Weighted cluster bounds for the Hubbard model with exchange on the sawtooth chain at n = 1

Spin-½ electrons move on an infinite one-dimensional lattice with sites A and B in each cell. Each cell's bonds, with the far end's cell offset in brackets, are of two types:
  α (base): A–A(1), with t = 1, J = −1
  β (teeth): A–B, B–A(1), with t = 2, J = −4
Coordination numbers are 4 for A, and 2 for B.

  H = Σ_bonds [−t T_ij + J S_i·S_j] + Σ_sites U d_i,

with T_ij = Σ_σ (c†_iσ c_jσ + h.c.), n_i = n_i↑ + n_i↓, d_i = n_i↑ n_i↓ and S_i the spin at i. Here U = 2. There is n = 1 electron per site, and e is the ground-state energy per site. How well do clusters of 2 to 8 sites bound e from below?

Bounds are rounded outwards (lower ones down, upper ones up), and levels are rounded down unless marked “about”. Unless stated otherwise, gaps and percentages come from the printed numbers.

Single bonds. Sharing each site's terms equally among its bonds writes H − μ Σ n_i, with μ = 1, as a sum of two-site operators h.
  α, 1 per cell (1 = A, 2 = A): h = −T_12 − S_1·S_2 + 0.5(d_1 + d_2) − 0.25(n_1 + n_2). Its covalent and even ionic singlets form [[0.25, −2], [−2, 0]]. With N = 0 to 4 electrons the lowest levels are 0, −1.25, 0.125 − 0.125√257 ≥ −1.8790, −1.25 and 0.
  β, 2 per cell (1 = A, 2 = B): h = −2 T_12 − 4 S_1·S_2 + 0.5 d_1 + d_2 − 0.25 n_1 − 0.5 n_2. Its covalent and even ionic singlets form [[2.25, −4], [−4, 0]]. The levels are 0, −0.375 − 0.125√257 ≥ −2.3790, 1.125 − 0.125√1105 ≥ −3.0302, −0.375 − 0.125√257 ≥ −2.3790 and 0.
A cell has ⟨Σ n_i⟩ = 2, so e ≥ [−1.879 + 2 × (−3.0302) + 1 × 2]/2 = −2.9697.

Upper bounds come from trial states. Uncorrelated sites, filled at random so as to minimize just the on-site terms, have energy 0. A Hartree–Fock state with no appreciable local spins and about equal densities on equivalent sites gives e ≤ −1.6392. Matrix-product states of bond dimension 16 and 40 give e ≤ −1.6942 and −1.6949. A gap is the distance from a lower bound to −1.6949, relative to the energy 1.6949 gained over the uncorrelated sites.

Anderson's clusters. Averaging a ground state over the lattice's symmetries keeps its energy and gives equivalent terms equal means. So if a cluster operator h has the same total coefficient, for each type of term, as one cell of H − μ Σ n_i, then 2e − 2μ = ⟨h⟩, which is at least the lowest level λ of h over all sectors of particle number and Sᶻ. Each bound has its own best μ, and a cluster's means refer to a mixture of the lowest states of h with the right density. The table gives the lower bound on e when each total is shared equally, and when the shares are optimized. Sites are named by position, so B1 is site B of cell 1.
row | sites | shape | bonds | largest sector | equal weights | optimized | gap | seconds
(a) | A0 B0 A1 | triangle | 1α 2β | 9 | −1.8931 | −1.8931 | 12% | <0.1
(b) | A0 B0 A1 B1 | triangle, one dangling site | 1α 3β | 36 | −1.9084 | −1.8028 | 6.4% | 0.1
(c) | A0 B0 A1 B1 A2 | two triangles | 2α 4β | 100 | −1.7734 | −1.7420 | 2.8% | 0.1
(d) | A0 B0 A1 B1 A2 B2 | two triangles, one dangling site | 2α 5β | 400 | −1.8139 | −1.7303 | 2.1% | 0.8
(e) | A0 B0 A1 B1 A2 B2 A3 | three triangles | 3α 6β | 1225 | −1.7528 | −1.7138 | 1.1% | 1
(f) | A0 B0 A1 B1 A2 B2 A3 B3 | three triangles, one dangling site | 3α 7β | 4900 | −1.7766 | −1.7112 | 0.96% | 27
With equal weights (b), (d) and (f) each lose to some smaller cluster. Optimized, (c) with 5 sites beats every equal-weight row.

Number the sites as listed, from 1. Row (b) has bonds α 13, β 12 23 34. Its optimized weights, at μ = 1.6, round to
  h = −T_13 − 1.36 T_12 − 1.75 T_23 − 0.89 T_34 − S_1·S_3 − 2.54 S_1·S_2 − 3.44 S_2·S_3 − 2.02 S_3·S_4 + 0.5 d_1 + 1.5 d_3 + 1.37 d_2 + 0.63 d_4 − 0.54 n_1 − 1.06 n_3 − 1.21 n_2 − 0.39 n_4.
With 0, 1, 2, … electrons the lowest levels are about 0.00, −3.84, −6.11, −6.808, −6.806, −6.807, −6.37, −4.68, −2.40. The proved minimum gives e ≥ [−6.8083 + 1.6 × 2]/2 ≥ −1.8042. A separate certificate, not shown, has less rounded coefficients, and its own minimum over all particle numbers gives −1.8028.

Row (c) has bonds α 13 35, β 12 23 34 45. Its optimized weights, at μ = 1.79, round to
  h = −(T_13 + T_35)/2 − 1.43(T_12 + T_45)/2 − 2.57(T_23 + T_34)/2 − (S_1·S_3 + S_3·S_5)/2 − 2.33(S_1·S_2 + S_4·S_5)/2 − 5.67(S_2·S_3 + S_3·S_4)/2 + 0.3(d_1 + d_5)/2 + 1.7 d_3 + 2(d_2 + d_4)/2 − 0.53(n_1 + n_5)/2 − 1.26 n_3 − 1.79(n_2 + n_4)/2.
The levels are about 0.00, −3.24, −5.24, −6.38, −7.068, −7.060, −7.059, −7.061, −6.30, −5.26, −3.16. The proved minimum gives e ≥ [−7.0680 + 1.79 × 2]/2 = −1.7440. A separate certificate with less rounded coefficients gives −1.7420.

Row (d) has bonds α 13 35, β 12 23 34 45 56. Its optimized weights, at μ = 1.82, round to
  h = −0.43 T_13 − 0.57 T_35 − 0.53 T_12 − 1.07 T_23 − 1.22 T_34 − 0.87 T_45 − 0.31 T_56 − 0.45 S_1·S_3 − 0.55 S_3·S_5 − 0.74 S_1·S_2 − 2.35 S_2·S_3 − 2.65 S_3·S_4 − 1.52 S_4·S_5 − 0.74 S_5·S_6 + 0.04 d_1 + 1.45 d_3 + 0.51 d_5 + 0.73 d_2 + 1.06 d_4 + 0.21 d_6 − 0.2 n_1 − 1.14 n_3 − 0.48 n_5 − 0.72 n_2 − 0.97 n_4 − 0.13 n_6.
The levels are about 0.00, −3.05, −5.00, −6.11, −6.82, −7.098, −7.103, −7.101, −7.101, −6.91, −6.26, −5.10, −3.28. The proved minimum gives e ≥ [−7.1032 + 1.82 × 2]/2 = −1.7316. A separate certificate with less rounded coefficients gives −1.7303.

Row (e) has bonds α 13 35 57, β 12 23 34 45 56 67. In its certificate, at μ = 1.89, h is the sum over rows of the coefficient times the average of the operators.
operators | equal share | mean at equal shares (uncertified) | optimized coefficient, rounded
T_ij on α bonds, total −1:
  T_13, T_57 | 2/3 | 0.76 | −0.5
  T_35 | 1/3 | 0.66 | −0.5
T_ij on β bonds, total −4:
  T_12, T_67 | 1/3 | 1.15 | −0.63
  T_23, T_56 | 1/3 | 1.05 | −1.43
  T_34, T_45 | 1/3 | 1.17 | −1.94
d_i on A, total 2:
  d_1, d_7 | 1/2 | 0.24 | −0.05
  d_3, d_5 | 1/2 | 0.20 | 2.05
d_i on B, total 2:
  d_2, d_6 | 2/3 | 0.27 | 0.82
  d_4 | 1/3 | 0.28 | 1.18
S_i·S_j on α bonds, total −1:
  S_1·S_3, S_5·S_7 | 2/3 | −0.05 | −0.41
  S_3·S_5 | 1/3 | −0.05 | −0.59
S_i·S_j on β bonds, total −8:
  S_1·S_2, S_6·S_7 | 1/3 | −0.08 | −0.71
  S_2·S_3, S_5·S_6 | 1/3 | −0.07 | −3.02
  S_3·S_4, S_4·S_5 | 1/3 | −0.10 | −4.27
n_i on A, total −1.89:
  n_1, n_7 | 1/2 | 1.02 | −0.25
  n_3, n_5 | 1/2 | 0.86 | −1.64
n_i on B, total −1.89:
  n_2, n_6 | 2/3 | 1.06 | −0.91
  n_4 | 1/3 | 1.06 | −0.98
The levels are about 0.00, −2.69, −4.44, −5.49, −6.26, −6.84, −7.208, −7.207, −7.207, −7.205, −7.206, −6.91, −6.46, −5.06, −3.56. The proved minimum gives e ≥ [−7.2081 + 1.89 × 2]/2 ≥ −1.7141. A separate certificate with less rounded coefficients gives −1.7138. Equal weights let ⟨n_1⟩ exceed ⟨n_3⟩ by 0.16, and the optimum brings both to about 0.92.

Reweighting (e) gains 0.0390, or 67% of its gap at equal weights. By the unrounded bounds of separate runs, reweighting only n_i gives 26% of that gain, only S_i·S_j gives 11%, only T_ij gives 10% and only d_i gives 5%. Reweighting all but n_i gives 30%, all but S_i·S_j gives 54%, all but T_ij gives 44% and all but d_i gives 56%.

The gap 0.0189 of (e) splits among the terms of H by the difference of their uncertified means:
term | coefficient per site | mean in the bound | in the best trial state | part of the gap
T_ij on α bonds | −0.5 | 0.6928 | 0.6522 | 0.0203
T_ij on β bonds | −2 | 1.1172 | 1.1429 | −0.0514
d_i on A | 1 | 0.2181 | 0.2187 | 0.0006
d_i on B | 1 | 0.2820 | 0.2910 | 0.0090
S_i·S_j on α bonds | −0.5 | −0.0520 | −0.0504 | −0.0008
S_i·S_j on β bonds | −4 | −0.0852 | −0.0955 | 0.0412

Result: −1.7112 ≤ e ≤ −1.6949, a gap of 0.96%. The lower bound comes from row (f), by a separate certificate that is not shown. The best mean-field energy found, −1.6392, is too high by 0.0557 to 0.0720.